Quantum Max Cut on a 3-regular graph with 10 vertices and 15 edges, with weights

On 10 qubits, hᵢⱼ = (1 − SWAPᵢⱼ)/2 projects on a singlet. Bound the top eigenvalue λ of Σ w hᵢⱼ over the 15 edges:
w = 2 on 2–3, 5–6, 8–9
w = 1 on 1–2, 1–3, 1–6, 2–4, 3–4, 4–5, 5–10, 6–7, 7–8, 7–9, 8–10, 9–10

Bounds are rounded outwards (lower ones down, upper ones up). Percentages come from the printed bounds, and the share of λ that the matching achieves is rounded down.

Any state's score bounds λ from below. A maximum cut, {1,3,5,7,9} | {2,4,6,8,10}, misses 1–3, 2–4, 7–9, 8–10, and scores 14/2 as a product state. Singlets on the matching 2–3, 5–6, 8–9 leave 1/4 on the other edges, and score 6 + 12/4 = 9.

From above, a star of d edges has Σh ≤ (d+1)/2, so the positive parts of 2⟨h⟩ − 1 form a fractional matching. Its dual, yᵢ + yⱼ ≥ w with y = 1 on {2,3,5,6,8,9} (0 elsewhere), gives λ ≤ (18 + 6)/2 = 12.

Squares of Hermitian operators are nonnegative, and expand by h² = h and {hᵢⱼ, hᵢₖ} = (hᵢⱼ + hᵢₖ − hⱼₖ)/2. Images are under the 16 symmetries generated by (8 9), (2 3), (1 4)(5 6)(7 10) and (1 7)(2 8)(3 9)(4 10).
  (2 − (h₁,₆ + h₅,₆ + h₆,₇))² = 4 − 2(h₁,₆ + h₅,₆ + h₆,₇) − 0.5(h₁,₅ + h₁,₇ + h₅,₇), weight 3, 2 images
  (3 − 2(h₁,₂ + h₁,₃ + h₂,₃))² = 9 − 6(h₁,₂ + h₁,₃ + h₂,₃), weight 1, 4 images
The weighted sum is ≥ 0, with constant 2×3×4 + 4×9 = 60. Dropping non-edges, each coefficient of −h should reach 6w:
  8 edges like 1–2: 6
  1–6, 4–5, 5–10, 6–7: 3×2 = 6
  2–3, 8–9: 2×6 = 12
  5–6: 2×3×2 = 12
So λ ≤ 60/6 = 10.

An eigenstate of total spin 0 attains this, so λ = 10 exactly, and the stars are 20% off. At level k of a hierarchy, a semidefinite program finds the best sum of squares of degree-k polynomials in Paulis or swaps:
  Pauli level 1 (11 moments): λ ≤ 12.1472, 21% off
  swap level 1 (100 moments): λ ≤ 10.00001, <0.001% off

Total spin 5 scores 0. For each lower total spin S, the top eigenvalue, and its bound from swap level 1 with ⟨hS²⟩ = S(S+1)⟨h⟩ imposed:
  S = 4, irrep [9,1], dimension 10 − 1 = 9: x/2 ≈ 3.281, where x² − 9x + 16 = 0; bound 3.331
  S = 3, irrep [8,2], dimension 45 − 10 = 35: x/2 ≈ 6.235, where x³ − 28x² + 253x − 740 = 0; bound 6.515
  S = 2, irrep [7,3], dimension 120 − 45 = 75: 9.186; bound 9.187
  S = 1, irrep [6,4], dimension 210 − 120 = 90: 9.851; bound 9.880
  S = 0, irrep [5,5], dimension 252 − 210 = 42: 10; bound 10.001
Only S = 0 has a bound reaching λ.

By the printed squares alone, the matching achieves 9/10 ≥ 90.0% of λ.